Delsarte–Yudin bounds for 6 particles on the sphere S³ with the soft-core repulsion 1/(1 + (r/1.2)⁶)

N = 6 classical particles lie on the unit sphere in ℝ⁴, and r is the chord between two. The energy E sums 1/(1 + (r/1.2)⁶) over all 15 pairs, and E₀ is its minimum. Particles may coincide.

Bounds, including those on the energy's second difference in N, are rounded outwards (lower ones down, upper ones up). Gaps and the slack on the trial come from the printed bounds.

Write 1/(1 + (r/1.2)⁶) as f(t), with t = x·y = 1 − r²/2. The zonal polynomials of S³ are P₁ = t, P₂ = (4t² − 1)/3, P₃ = 2t³ − t, P₄ = (16t⁴ − 12t² + 1)/5, P₅ = (16t⁵ − 16t³ + 3t)/3, … By the addition theorem, each structure factor S_k = 1 + (1/3) Σ_pairs P_k(t) is a sum of squares. For h = Σ c_k P_k,
E = 18 c₀ − 3 h(1) + Σ_pairs (f − h) + 3 Σ_(k≥1) c_k S_k,
so E₀ ≥ 18 c₀ − 3 h(1) if h ≤ f and c₁, c₂, … ≥ 0. Numerically f = 0.390 + 0.595 P₁ + 0.256 P₂ − 0.0900 P₃ − 0.155 P₄ − 0.0568 P₅ + 0.0233 P₆ + … The negative P₃ term rules out h = f.

Linear programs find h, and interval arithmetic proves h ≤ f. The dual optimum (uncertified) gives a particle w partners at each contact point t, and its first negative S_k shows the least degree worth trying next.
degree | t (w) with w ≥ 0.01 | f(t) | lower bound | next S_k ≤ −0.002 (k ≤ 20) | seconds
1 | −0.2 (5) | 0.178 | 2.664 | S₂ = −0.40 | 0.04
2 | −1 (0.26), −0.178 (4.6), 1 (0.09) | 0.045, 0.186, 1 | 2.896 | – | 0.02

The best of 300 descents has, numerically, 2 kinds of site (4 + 2). Its pairs lie at t = −1 (×1), −1/3 (×6), 0 (×8), where f = 0.04458, 0.1360, 0.2718. Its S_k start 0, 0.074, 1.2, 1.8, 0.35, 1.2. Its verified energy gives 2.896 ≤ E₀ ≤ 3.036. Random positions average 5.843, so the correlation energy (the amount that the upper bound saves) is 2.807. Relative to the correlation energy, the gap is 13% at degree 1 and 5.0% at 2.

A short certificate is exactly
h = 0.3269 + 0.478 P₁ + 0.195 P₂,
with h ≤ f proved on 11 subintervals. It has h(1) = 0.9999 against f(1) = 1, so E₀ ≥ 2.884. Its slack on the trial is 0.152. From unrounded values, S₂ supplies 28.8% of that. The table shares out the rest, assigning the trial's pairs to the nearest local minimum of f − h.
t | P₁, P₂ | f | h | pairs | share of slack
−1 | −1, 1 | 0.0446 | 0.0439 | 1 | 0.4%
−0.178 | −0.178, −0.291 | 0.1859 | 0.1851 | 14 | 70.8%
1 | 1, 1 | 1.0000 | 0.9999 | 0 | 0%

The same h gives E₀ ≥ 0.16345N² − 0.49995N for every N.
N | lower | upper
4 | 0.615 | 0.817
5 | 1.5865 | 1.6045
6 | 2.884 | 3.036
7 | 4.509 | 4.737
8 | 6.461 | 6.702
With the best bounds for 6, this puts E₀(7) − 2E₀(6) + E₀(5) between 0.02 and 0.55.